Covering a molecule with small reduced density matrices: one C=C bond and one C–S σ bond of ethenethiol with its H4–C1–C2–S dihedral at 0°

Ethenethiol (C₂H₄S, SMILES C=CS, with its heavy atoms numbered from the left), with its H4–C1–C2–S dihedral at 0°. Bond lengths in Å: C1–C2 1.32; C2–S 1.75. We keep 6 electrons in 6 atom-centred combinations of RHF/def2-SVP orbitals, and freeze the other 26. They are 1 = sp(C1→C2), 2 = sp(C2→C1), 3 = sp(C2→S), 4 = sp(S→C2), 5 = p(C1), 6 = p(C2).

H = Σ h_pq E_pq + ½ Σ (pq|rs)(E_pq E_rs − δ_qr E_ps), where E_pq = a_p†a_q + b_p†b_q, and a and b annihilate up and down electrons. Our bounds are for this finite model, defined by these rounded integrals, with h_pq = h_qp, (pq|rs) = (qp|rs) = (rs|pq) and all others zero. Repulsion integrals under 2 were replaced by their mean field. All energies are in millihartree.
h11 = −2579, h22 = −2904, h33 = −2853, h44 = −2012, h55 = −2202, h66 = −2591, h12 = −670, h13 = −15, h14 = −61, h23 = −98, h24 = −67, h34 = −411, h56 = −120
(11|11) = 838, (11|22) = 561, (11|33) = 394, (11|44) = 241, (11|55) = 610, (11|66) = 411, (22|22) = 851, (22|33) = 634, (22|44) = 321, (22|55) = 409, (22|66) = 627, (33|33) = 792, (33|44) = 435, (33|55) = 311, (33|66) = 592, (44|44) = 592, (44|55) = 213, (44|66) = 330, (55|55) = 588, (55|66) = 333, (66|66) = 609
(12|12) = 17, (13|13) = 9, (15|15) = 74, (16|16) = 4, (23|23) = 56, (24|24) = 5, (25|25) = 3, (26|26) = 80, (34|34) = 18, (35|35) = 2, (36|36) = 57, (46|46) = 2, (56|56) = 7
(11|12) = 24, (11|13) = −40, (11|14) = −4, (11|24) = 18, (11|34) = −2, (11|56) = −2, (22|12) = 25, (22|14) = −2, (22|23) = −2, (22|24) = 28, (22|34) = −9, (22|56) = −4, (33|12) = −7, (33|13) = 32, (33|23) = 18, (33|24) = 7, (33|34) = 26, (33|56) = −18, (44|13) = 17, (44|23) = 13, (44|24) = −16, (44|34) = 35, (44|56) = −8, (55|12) = 3, (55|13) = −27, (55|14) = −3, (55|23) = 5, (55|24) = 12, (55|56) = −8, (66|12) = 4, (66|13) = 14, (66|24) = 15, (66|34) = 2, (66|56) = −11
(12|13) = −4, (12|23) = 3, (12|56) = 7, (13|23) = −3, (13|34) = 2, (13|56) = −2, (14|23) = 2, (15|16) = 8, (15|25) = 5, (15|26) = 25, (15|35) = −6, (15|36) = 7, (15|46) = 2, (16|25) = 3, (16|26) = 6, (16|36) = 4, (23|24) = −7, (23|34) = 6, (24|34) = −3, (25|26) = 8, (25|36) = 2, (26|35) = −4, (26|36) = 32, (26|45) = 2, (26|46) = 3, (35|36) = −5, (36|45) = 3

We want to raise a lower bound on the energy E of the lowest singlet by treating small clusters of orbitals exactly. Which clusters should they be, and how much does it matter that they agree where they overlap? The variational 2-RDM (two-electron reduced density matrix) lower bound, or bootstrap, is a semidefinite program. Its unknowns are the one- and two-body moments (expectation values), and it minimizes ⟨H⟩ under conditions that the true state meets. The moments that it finds, the minimizer, need not be those of any state. They can be taken real, and averaged over spin rotations and the changes of orbitals' signs that leave H unchanged. We start with the sum rules ⟨N⟩ = 6, ⟨E_pq N⟩ = 6⟨E_pq⟩ and ⟨S²⟩ = 0, and with ⟨O†O⟩ ≥ 0 for every O that removes two electrons (the P condition), adds two (Q) or moves one (G). At each step we try several further conditions, and keep the cheapest that gains at least three quarters as much as the best.

For orbital 1, say, α1 = a1†a1, β1 = b1†b1, α1′ = 1 − α1, n1 = E11, q1 = n1 − 1, S1 is its spin, and s1 projects on single occupation. A configuration lists the number of electrons in each orbital. The upper bound comes from a trial state, here the lowest singlet eigenvector, at −10893.169. Its main configurations, with their weights rounded down, are 111111 21.3%, 021111 8.7%, 201111 8.2%, 112011 7.7%, 110211 7.5%, 111120 5.4%. Numbers are computed in floating point unless they are called proved. Proved bounds are rounded outwards. Unproved energies and gains can be off by 1 in their last digit, as we round them so that they add up. Working uses the printed numbers, an expectation value given without working uses the unrounded moments, and a 0 may be a small number rounded.

Step 1. P, Q and G give −10897.086, which leaves a gap of 3.917. We show a few of the moments, rounded, in units of 10⁻⁴. We mostly pick ones that differ a lot from the trial state's, or that a test below depends on.
moment | meaning | trial state | minimizer
S1·S2 | spin correlation of sp(C1→C2) and sp(C2→C1) | −4090 | −4129
S1·S6 | spin correlation of sp(C1→C2) and p(C2) | −214 | −249
S3·S4 | spin correlation of sp(C2→S) and sp(S→C2) | −4338 | −4400
S3·S6 | spin correlation of sp(C2→S) and p(C2) | 152 | 251
S4·S6 | spin correlation of sp(S→C2) and p(C2) | −162 | −263
E32 | an electron from sp(C2→C1) to sp(C2→S) | −139 | −135
E62E63 | electrons from sp(C2→C1) to p(C2) and from sp(C2→S) to p(C2) | −28 | −102
Against the trial state, the minimizer changes the terms of H that move no electrons by −7.28. Among the others, it saves most on moving an electron from sp(C2→C1) to sp(C2→S) (−0.72), then two electrons from sp(C2→C1) and sp(C2→S) to p(C2) (−0.48), then a pair from sp(C2→C1) to sp(C2→S) (−0.41).

Erdahl's T1 condition is ⟨O†O + OO†⟩ ≥ 0 for any sum O of products of three annihilators. The three-body terms cancel. T2 is like T1, but for products of a creator followed by two annihilators. The negative eigenvalues of the whole T1 matrix, over spin orbitals, add up to −821 in those units, with most weight on products of the orbitals 346 (8%), 345 (7%), 134 (4%) and 125 (4%). Those of T2 add up to −3858, led by 5†34 (3%), 6†34 (3%), 3†34 (2%) and 4†34 (2%).

To find the numbered tests, we scan thousands of simple inequalities at the minimizer, and pick a few that it breaks, favouring short ones with a large estimated gain.

(1) This tests the amplitude for moving two electrons from sp(C2→S) and sp(S→C2) to p(C1) with the T1 operators u = a3a4b6, v = a5b5a6 and w = a3b4a6, writing (u,v) for ⟨u†v + vu†⟩.
(u,u) = ⟨α3α4β6 + α3′α4′β6′⟩ = ⟨¼ + ¼ q3q4 + ¼ q3q6 + ¼ q4q6 + ⅓ S3·S4 − ⅓ S3·S6 − ⅓ S4·S6⟩ = 2500 + ¼(−4123) + ¼(−241) + ¼(243) + ⅓(−4400) − ⅓(251) − ⅓(−263) ≈ 7.1
(v,v) = ⟨α5β5α6 + α5′β5′α6′⟩ = ⟨½ − ½ s5 + ½ q5q6⟩ = 5000 − ½(6675) + ½(−3325) = 0
(w,w) = ⟨α3β4α6 + α3′β4′α6′⟩ = ⟨¼ + ¼ q3q4 + ¼ q3q6 + ¼ q4q6 − ⅓ S3·S4 + ⅓ S3·S6 − ⅓ S4·S6⟩ = 2500 + ¼(−4123) + ¼(−241) + ¼(243) − ⅓(−4400) + ⅓(251) − ⅓(−263) ≈ 3108
(u,v) = 0
(u,w) = ⟨−a4†b6†b4a6⟩ = ⟨⅔ S4·S6⟩ = ⅔(−263) ≈ −175
(v,w) = ⟨a5†b5†b4a3⟩ = ⟨½ E53E54⟩ = ½(−164) = −82
For O = 16u + 12v + w, (O,O) = 256(7.1) + 144(0) + 3108 + 384(0) + 32(−175) + 24(−82) ≈ −2642, which is impossible. The trial state gives 2452.

(2) An odd number of electrons in sp(C1→C2), sp(C2→C1) and p(C2) leaves a net spin. With Y = q1 + q2 + q6 and T = S1 + S2 + S6, Y + 2Tz is odd, so its square is at least 1, and averaging over rotations gives 3Y² + 4T² ≥ 3.
⟨Y²⟩ = ⟨3 − s1 − s2 − s6 + 2 q1q2 + 2 q1q6 + 2 q2q6⟩ = 30000 − 5525 − 5526 − 6671 + 2(−4469) + 2(599) + 2(−605) = 3328
⟨T²⟩ = ⟨¾ s1 + ¾ s2 + ¾ s6 + 2 S1·S2 + 2 S1·S6 + 2 S2·S6⟩ = ¾(5525) + ¾(5526) + ¾(6671) + 2(−4129) + 2(−249) + 2(228) = 4991.5
⟨3Y² + 4T² − 3⟩ = 3(3328) + 4(4991.5) − 30000 = −50, which is impossible. The trial state gives 48.

We can ask that a few orbitals have a positive reduced density matrix, with only the electron numbers and spins that the other orbitals can complete. Its higher moments are new unknowns, shared with any other condition on those orbitals.
A condition's cost is its number of Lagrange multipliers: one for an equation or inequality, and r(r + 1)/2 for each spin block with r rows, which makes 2034 for P, Q and G. Its least eigenvalue is that of its matrix at the current minimizer, in the moments' units, with a row for each distinct product of operators. Its gain is the rise in the bound when we add it and solve again. A density matrix has a row for each allowed state. Higher moments are chosen to make the least eigenvalue as large as possible, even where kept conditions share them.
We rank the small sets of orbitals by an estimate of their gain, and try the leading ones and a few others. Once we have kept two sets of four orbitals, we rank only sets of three, and try a set of four only if a test points to it or it was a runner-up in the last step.
condition | cost | least eigenvalue | gain
density matrix of {1,2,6} | 105 | −0.33 | 0.147
density matrix of {2,3,4} | 105 | −1.2 | 0.456
density matrix of {3,4,5} | 105 | −1.5 | 0.597
density matrix of {3,4,6} | 105 | −1.6 | 0.606
density matrix of {4,5,6} | 105 | −0.56 | 0.092
density matrix of {2,3,4,5} | 860 | −0.56 | 1.752
density matrix of {2,3,4,6} | 860 | −0.63 | 1.763
density matrix of {3,4,5,6} | 860 | −0.75 | 1.130
We keep the density matrix of {2,3,4,6}, and the gap falls to 2.154.

T2′ extends T2 by letting each of its two squares add its own single annihilators, on any of the same orbitals, to O. Braces limit O to some orbitals. Doublet or quartet limits O to that spin. An independent density matrix keeps its higher moments to itself, which matters only if it has two or more orbitals in common with another. Three-positivity is ⟨O†O⟩ ≥ 0 for every O with terms of degree one and three, with the three-body moments as new unknowns.
How much of that density matrix was needed? Each of these follows from it, and is tried in its place.
condition | cost | least eigenvalue | gain | part of its gain
T1 on {2,3,4,6} | 220 | −11 | 0.527 | 30%
quartet T2 on {2,3,4,6} | 300 | −10 | 0.590 | 33%
density matrices of {2,3,4}, {2,3,6}, {2,4,6} and {3,4,6} | 420 | −1.6 | 0.988 | 56%
independent density matrices of {2,3,4}, {2,3,6}, {2,4,6} and {3,4,6} | 420 | – | 0.881 | 50%
T2′ on {2,3,4,6} | 2928 | −24 | 1.314 | 75%
T1 on {2,3,4,6} plus T2′ on {2,3,4,6} | 3148 | – | 1.333 | 76%
three-positivity on {2,3,4,6} | 5732 | −28 | 1.591 | 90%

Step 2.
moment | meaning | trial state | minimizer
S1·S2 | spin correlation of sp(C1→C2) and sp(C2→C1) | −4090 | −4131
S1·S6 | spin correlation of sp(C1→C2) and p(C2) | −214 | −236
S3·S5 | spin correlation of sp(C2→S) and p(C1) | −161 | −194
S4·S6 | spin correlation of sp(S→C2) and p(C2) | −162 | −190
E32 | an electron from sp(C2→C1) to sp(C2→S) | −139 | −141

(3) An odd number of electrons in sp(C1→C2), sp(C2→C1) and p(C2) leaves a net spin. With Y = q1 + q2 − q6 and T = S1 + S2 + S6, Y + 2Tz is odd, so 3Y² + 4T² ≥ 3.
⟨Y²⟩ = ⟨3 − s1 − s2 − s6 + 2 q1q2 − 2 q1q6 − 2 q2q6⟩ = 30000 − 5527 − 5526 − 6654 + 2(−4468) − 2(599) − 2(−601) = 3361
⟨T²⟩ = ⟨¾ s1 + ¾ s2 + ¾ s6 + 2 S1·S2 + 2 S1·S6 + 2 S2·S6⟩ = ¾(5527) + ¾(5526) + ¾(6654) + 2(−4131) + 2(−236) + 2(211) ≈ 4968
⟨3Y² + 4T² − 3⟩ = 3(3361) + 4(4968) − 30000 = −45, which is impossible. The trial state gives 150.

(4) This tests the amplitude for moving an electron from p(C1) to p(C2) with the T1 operators u = a3a4a5 and v = a3a4a6.
(u,u) = ⟨α3α4α5 + α3′α4′α5′⟩ = ⟨¼ + ¼ q3q4 + ¼ q3q5 + ¼ q4q5 + ⅓ S3·S4 + ⅓ S3·S5 + ⅓ S4·S5⟩ = −3, which is already impossible
(v,v) = ⟨α3α4α6 + α3′α4′α6′⟩ = ⟨¼ + ¼ q3q4 + ¼ q3q6 + ¼ q4q6 + ⅓ S3·S4 + ⅓ S3·S6 + ⅓ S4·S6⟩ = 3
(u,v) = ⟨−a6†a5 + a6†a5α3 + a6†a5α4⟩ = ⟨−⅙ E65 + ⅙ E65q3 + ⅙ E65q4 − ⅙ E35E63 − ⅙ E45E64⟩ = 4
For O = 2u − v, (O,O) = 4(−3) + 3 − 4(4) = −25, which is impossible. The trial state gives 8.2.

condition | cost | least eigenvalue | gain if independent | gain
density matrix of {1,2,5} | 105 | −0.62 | – | 0.328
density matrix of {1,2,6} | 105 | −0.65 | 0.227 | 0.294
density matrix of {1,5,6} | 105 | −0.62 | – | 0.084
density matrix of {1,2,3,6} | 860 | −0.39 | 0.944 | 1.020
density matrix of {1,2,5,6} | 860 | −0.47 | 0.710 | 0.784
density matrix of {2,3,4,5} | 860 | −0.19 | 0.190 | 0.231
density matrix of {3,4,5,6} | 860 | −0.79 | 0.195 | 0.253
We keep the density matrix of {1,2,3,6}, and the gap falls to 1.134.

Step 3.
moment | meaning | trial state | minimizer
s5 | p(C1) singly occupied | 6605 | 6651
s6 | p(C2) singly occupied | 6605 | 6655
S5·S6 | spin correlation of p(C1) and p(C2) | −4929 | −4967
E32 | an electron from sp(C2→C1) to sp(C2→S) | −139 | −140
E41 | an electron from sp(C1→C2) to sp(S→C2) | 163 | 178

The negative eigenvalues of T1 add up to −374, led by 456 (7%), 123 (7%), 356 (6%) and 234 (6%). Those of T2 add up to −1957, led by 6†35 (3%), 3†56 (3%), 5†46 (3%) and 6†56 (3%).

condition | cost | least eigenvalue | gain if independent | gain
density matrix of {1,2,4} | 105 | 0.11 | 0.000 | 0.000
density matrix of {1,2,5} | 105 | −0.28 | 0.019 | 0.020
density matrix of {1,3,4} | 105 | 0.01 | 0.000 | 0.009
density matrix of {1,3,5} | 105 | 85 | 0.000 | 0.000
density matrix of {1,2,5,6} | 860 | −0.23 | 0.143 | 0.202
The last addition has cut the gain of the density matrix of {1,2,5} from 0.328 to 0.020. We keep the density matrix of {1,2,5,6}, and the gap falls to 0.932.

In one more step we solve with 3 conditions, but the one that we would keep narrows the gap by under 1%. We stop without it.

These three additions cost 2580. Leaving out each addition in turn would lose 1.250, 0.438 and 0.202. For comparison, P, Q and G would leave 2.392 with the density matrices of all triples at a cost of 2100, or 0.810 with all of T1 at a cost of 2695, or 0.091 with all of T2′ at a cost of 30201.

For the conditions that we kept, the Lagrange multipliers write H as a constant plus terms with nonnegative expectation values (a sum-of-squares certificate, too long to print). Rounding them and the trial state, checking in exact arithmetic and rounding the result outwards proves −10894.101 ≤ E ≤ −10893.168.
Evaluating the certificate in the trial state shows where the remaining gap is, rounded so as to add up: 0.026 in P, 0.054 in Q, 0.744 in G, 0.037 in the density matrix of {2,3,4,6}, 0.039 in the density matrix of {1,2,3,6} and 0.032 in the density matrix of {1,2,5,6}.